Handy–Bessis bounds for the potential −1/r + 0.25r² + r⁴ (two dimensions, ℓ = 0)

A particle in two dimensions has H = p² + V(r), with V = −1/r + 0.25r² + r⁴ and ħ = 2m = 1. Its angular momentum is ℓ = 0. Bound the lowest level of this sector, E₀.

Bounds, including derived ones, are rounded outwards (lower ones down, upper ones up). Widths come from the printed numbers.

The reduced radial function u obeys −u″ + Uu = Eu, with U = −0.25r⁻² − r⁻¹ + 0.25r² + r⁴, and vanishes at the origin like √r. The lowest state has no node, so μₜ = ∫rᵗ Gu dr, with G = √r, are the moments of a positive measure. For a test function Gh, (H − E)Gh = GR with
  R = −h″ − r⁻¹h′ + (r⁴ + 0.25r² − r⁻¹ − E)h.
At E = E₀, ∫GRu dr = 0. Taking h = rᵗ gives
  μₜ₊₄ + 0.25μₜ₊₂ − Eμₜ − μₜ₋₁ − t²μₜ₋₂ = 0
With μ₀ = 1, in terms of E, μ₁, μ₋₁, μ₂ and μ₃,
  μ₄ = E + μ₋₁ − 0.25μ₂
  μ₅ = 1 + Eμ₁ + μ₋₁ − 0.25μ₃
  μ₆ = (64 − 4E + 16μ₁ − 4μ₋₁ + μ₂ + 16Eμ₂)/16
  μ₇ = (−4 + 144μ₁ − 4Eμ₁ − 4μ₋₁ + 16μ₂ + μ₃ + 16Eμ₃)/16

Their Hankel matrix must be positive, also when weighted by r⁻¹. For instance,
  μ₂μ₄ − μ₃² = Eμ₂ − 0.25μ₂² + μ₂μ₋₁ − μ₃² ≥ 0
  μ₃μ₅ − μ₄² = (−16E² + 8Eμ₂ + 16μ₃ − 32Eμ₋₁ + 16Eμ₁μ₃ − μ₂² + 8μ₂μ₋₁ − 4μ₃² + 16μ₃μ₋₁ − 16μ₋₁²)/16 ≥ 0
Where that fails, some h has R > 0, which the integral above forbids at E₀. At E = −0.25,
  h = r² − 3.7r + 3.64
  h′ = 2r − 3.7
  h″ = 2
  R = r⁶ − 3.7r⁵ + 3.89r⁴ − 0.925r³ + 1.16r² − 1.925r + 0.61 + 0.06r⁻¹
R is positive for r > 0, with minimum 0.027 at r ≈ 0.667. As h > 0 too, the local energy E + R/h exceeds E, and E₀ > −0.25 (Barta).
At E = 0.15,
  h = r⁴ − 4r³ − 4r² + 34r − 35.4
  h′ = 4r³ − 12r² − 8r + 34
  h″ = 12r² − 24r − 8
  R = r⁸ − 4r⁷ − 3.75r⁶ + 33r⁵ − 36.55r⁴ + 8.1r³ − 20.25r² + 34.9r − 12.69 + 1.4r⁻¹
R is positive for r > 0, with minimum 0.27 at r ≈ 1.22. Here h changes sign at r ≈ 1.80. Kept only where h < 0, so that hR < 0, the test function is a trial state of energy below E, so E₀ < 0.15.
The table has the best bounds found as more moments are used, each with an exactly checked h. Diagonalization guides the search for E. The interval's width is relative to the first excitation energy in this sector, E₁ − E₀ ≈ 7.80.

moments up to | matrix size | E₀ | width | seconds
r⁴ | 3 | none | — | 0.02
r⁶ | 4 | ≥ −0.19 | — | 0.04
r⁸ | 5 | [−0.18, 0.10] | 0.036 | 0.04
r¹⁰ | 6 | [−0.067, 0.005] | 0.0092 | 0.04
r¹² | 7 | [−0.045, −0.030] | 0.0019 | 0.06
r¹⁴ | 8 | [−0.0365, −0.0336] | 3.7×10⁻⁴ | 0.07
r¹⁶ | 9 | [−0.03603, −0.03552] | 6.5×10⁻⁵ | 0.09
r²⁰ | 11 | [−0.035678, −0.0356609] | 2.2×10⁻⁶ | 0.1
r²⁴ | 13 | [−0.03566484, −0.03566430] | 6.9×10⁻⁸ | 0.2

With moments up to r⁸: without the matrix weighted by r⁻¹, only E₀ ≥ −0.18 is found. Any positive factor may multiply both the measure and the test function, which changes the recursion. With moments up to r⁸, and factors scaled to the diagonalized state's size:

factor | E₀ | width
exp(−0.7r) | [−0.12, 0.33] | 0.058
exp(−2r) | [−0.32, 0.16] | 0.062
exp(−4r) | [−0.22, 0.7] | 0.12
exp(−0.5r²) | [−0.067, 0.23] | 0.038
exp(−r²) | [−0.14, 0.10] | 0.031
exp(−3r²) | [−196.4, 1.6] | 25

With the factor exp(−r²),
  R = −h″ + (4r − r⁻¹)h′ + (r⁴ − 3.75r² + 4 − r⁻¹ − E)h
  μₜ₊₄ − 3.75μₜ₊₂ + [4(t + 1) − E]μₜ − μₜ₋₁ − t²μₜ₋₂ = 0
At E = −0.2,
  h = r⁴ − 5r³ + 10r² − 8.9r + 8.8
  h′ = 4r³ − 15r² + 20r − 8.9
  h″ = 12r² − 30r + 20
  R = r⁸ − 5r⁷ + 6.25r⁶ + 9.85r⁵ − 8.5r⁴ − 48.625r³ + 78r² − 37.98r + 5.86 + 0.1r⁻¹
R is positive for r > 0, with minimum 0.19 at r ≈ 0.405. Also h > 0, so E₀ > −0.2.
At E = 0.15,
  h = r⁴ + 300r³ − 900r² + 950r − 1100
  h′ = 4r³ + 900r² − 1800r + 950
  h″ = 12r² + 1800r − 1800
  R = r⁸ + 300r⁷ − 903.75r⁶ − 175r⁵ + 2294.85r⁴ + 1191.5r³ − 6856r² + 5657.5r − 1585 + 150r⁻¹
R is positive for r > 0, with minimum 26 at r ≈ 0.233. Here h changes sign at r ≈ 2.30, so E₀ < 0.15.

moments up to | E₀ with this factor | width | seconds
r⁴ | none | — | 0.02
r⁶ | [−1.3, 1.3] | 0.33 | 0.03
r⁸ | [−0.14, 0.10] | 0.031 | 0.04
r¹⁰ | [−0.0397, −0.013] | 0.0034 | 0.05
r¹² | [−0.0364, −0.0338] | 3.3×10⁻⁴ | 0.05
r¹⁴ | [−0.03572, −0.035630] | 1.2×10⁻⁵ | 0.07
r¹⁶ | [−0.0356652, −0.035645] | 2.6×10⁻⁶ | 0.09
r²⁰ | [−0.03566451, −0.03566436] | 1.9×10⁻⁸ | 0.1

Perturbation theory about the Coulomb potential −2/r, whose lowest state is √r exp(−2r), multiplies that state by 1 + h₁ + h₂ + …, with
  h₁ = (320r − 45r² − 40r³ − 25r⁴ − 16r⁵)/320
  h₂ = (265373325r² + 20130600r³ + 28428750r⁴ + 30451680r⁵ + 20028960r⁶ + 19895040r⁷ + 7670880r⁸ + 2329600r⁹ + 516096r¹⁰)/412876800
Its partial sums, of the terms as rounded, compare with the best bounds on E₀ as follows.

order | energy term | sum | (sum − nearer bound)/(E₁ − E₀)
0 and 1 | 9/16 ≈ 0.563 | 0.563 | 0.077
2 | ≈ −1.571 | −1.008 | −0.12
3 | ≈ 28.497 | 27.489 | 3.5
4 | ≈ −2403.182 | −2375.693 | −300

Let E* be the lowest level for ℓ = 1. With test functions r^(3/2) exp(−r²) h,
  R = −h″ + (4r − 3r⁻¹)h′ + (r⁴ − 3.75r² + 8 − r⁻¹ − E)h
  μₜ₊₄ − 3.75μₜ₊₂ + [4(t + 2) − E]μₜ − μₜ₋₁ − t(t + 2)μₜ₋₂ = 0
  μ₄ = −8 + E + μ₋₁ + 3.75μ₂
  μ₅ = 1 − 12μ₁ + Eμ₁ + 3μ₋₁ + 3.75μ₃
  μ₆ = (−352 + 60E + 16μ₁ + 60μ₋₁ − 31μ₂ + 16Eμ₂)/16
At E = 4.3,
  h = r⁴ − 10r³ + 28r² − 19r + 50
  h′ = 4r³ − 30r² + 56r − 19
  h″ = 12r² − 60r + 56
  R = r⁸ − 10r⁷ + 24.25r⁶ + 18.5r⁵ − 35.3r⁴ − 86.75r³ + 126.1r² − 24.3r − 20 + 7r⁻¹
R is positive for r > 0, with minimum 0.36 at r ≈ 1.06. Also h > 0, so E* > 4.3.
At E = 4.5,
  h = r⁴ − 5.24r² + 4.3r − 15.3
  h′ = 4r³ − 10.48r + 4.3
  h″ = 12r² − 10.48
  R = r⁸ − 8.99r⁶ + 4.3r⁵ + 23.85r⁴ − 17.125r³ − 26.885r² + 37.49r − 15.93 + 2.4r⁻¹
R is positive for r > 0, with minimum 0.055 at r ≈ 0.880. Here h changes sign at r ≈ 2.46, so E* < 4.5.
Moments up to r²⁰ put E* in [4.47426775, 4.47426833], and E* − E₀ in [4.50993211, 4.50993284].